Casimir inequalities for the spin-1 Heisenberg branched chain

Each cell n ∈ ℤ has spins aₙ, bₙ and cₙ of length 1 (ħ = 1), and

H = Σₙ [4 (aₙ·cₙ + cₙ·aₙ₊₁) + aₙ·bₙ].

Bound the ground-state energy per cell, e, in exact rationals by adding angular momenta.

Bounds and percentage ranges are rounded outwards (lower ends down, upper ends up), but a fraction's decimal after ≈ is rounded to the nearest. The gap and percentages come from the printed bounds.

Averaged over n, let x = ⟨aₙ·cₙ + cₙ·aₙ₊₁⟩/2 and y = ⟨aₙ·bₙ⟩, so that e = 8x + y. A block here is two groups of spins, with one coupling inside each and one between them. The pairs in a group of total length A add up to [A(A + 1) − Σs(s + 1)]/2, and groups of lengths A ≥ B have a scalar product in [−B(A + 1), AB]. A block's lowest level, averaged over its images under the lattice's symmetries, is a linear inequality on the means, and a linear program combines these.

Single bonds give x ≥ −2 and y ≥ −2, so e ≥ −16 − 2 = −18.

Blocks of three spins:
- c₁·(a₁ + a₂) ≥ −1×(2 + 1), so x ≥ −3/2 (the last optimum had −2).
- a₁·(b₁ + c₁) ≥ −1×(2 + 1), so x + y ≥ −3 (was −4).
Then e = 7x + (x + y) ≥ −21/2 − 3 = −27/2 = −13.5. An optimal point is x = −3/2, y = −3/2.

Blocks of four spins:
- a₂·(c₁ + b₂ + c₂) ≥ −1×(3 + 1), so 2x + y ≥ −4 (was −9/2).
Then e = 6x + (2x + y) ≥ −9 − 4 = −13. An optimal point is x = −3/2, y = −1. Such blocks of five or six gain nothing in x and y alone.

All two-group blocks of up to six among seven consecutive spins (ordered a₁, b₁, c₁, a₂, …), with 13 unknowns, stay at −13.

From above, take products of blocks in which two groups at full length are coupled to their least total spin. The projection theorem gives the moments, and a bond between blocks has their product. Periods of 1, 2 and 3 cells were searched.
- Single spins, repeated every cell: point a₁ up and b₁, c₁ down. Then x = −1 and y = −1, so e ≤ −9.
- Pairs: nothing lower was found.
- Up to five spins, repeated every three cells: couple a₁ + a₂ (spin 2) with c₁ to total spin 1, pointing up, so that, for example, ⟨a₁·c₁⟩ = −3/2, ⟨aᶻ₁⟩ = 3/4 and ⟨cᶻ₁⟩ = −1/2; couple c₂ + b₃ + c₃ (spin 3) with a₃ to total spin 2, pointing down, so that, for example, ⟨c₂·a₃⟩ = −4/3, ⟨cᶻ₂⟩ = −8/9 and ⟨aᶻ₃⟩ = 2/3; point b₁, b₂ down. Then x = (−2×3/2 − 2×4/3 − 2×2/3)/6 = −7/6 and y = (−2×3/4 − 4/3)/3 = −17/18, so e ≤ −185/18 ≈ −10.2778.

Numerically, locally translation-invariant density matrices on 7 spins certify e ≥ −12.017 (0.4 s for the best cluster tried), and a matrix-product state of bond dimension 32 certifies e ≤ −11.856 (1 s). The gap between the rational bounds −13 and −185/18 is 2.72, about 23% of |e| ≈ 11.856. By the numerical bounds, the rational lower bound's own error is 36 to 43% of that gap.

The matrix-product state has x = −1.365 and y = −0.935 (uncertified). Its excess over −13 is the sum of each inequality's slack times its multiplier:

inequality | slack | multiplier | product
x ≥ −3/2 | 0.135 | 6 | 0.810
2x + y ≥ −4 | 0.335 | 1 | 0.335

These products, from the rounded means, add up to 1.145.

With coupling J on the y bonds, e = 8x + Jy. The inequalities above give:

J | optimal x, y | e ≥
0 to 4 | −3/2, −1 | −12 − J
4 to 16 | −1, −2 | −8 − 2J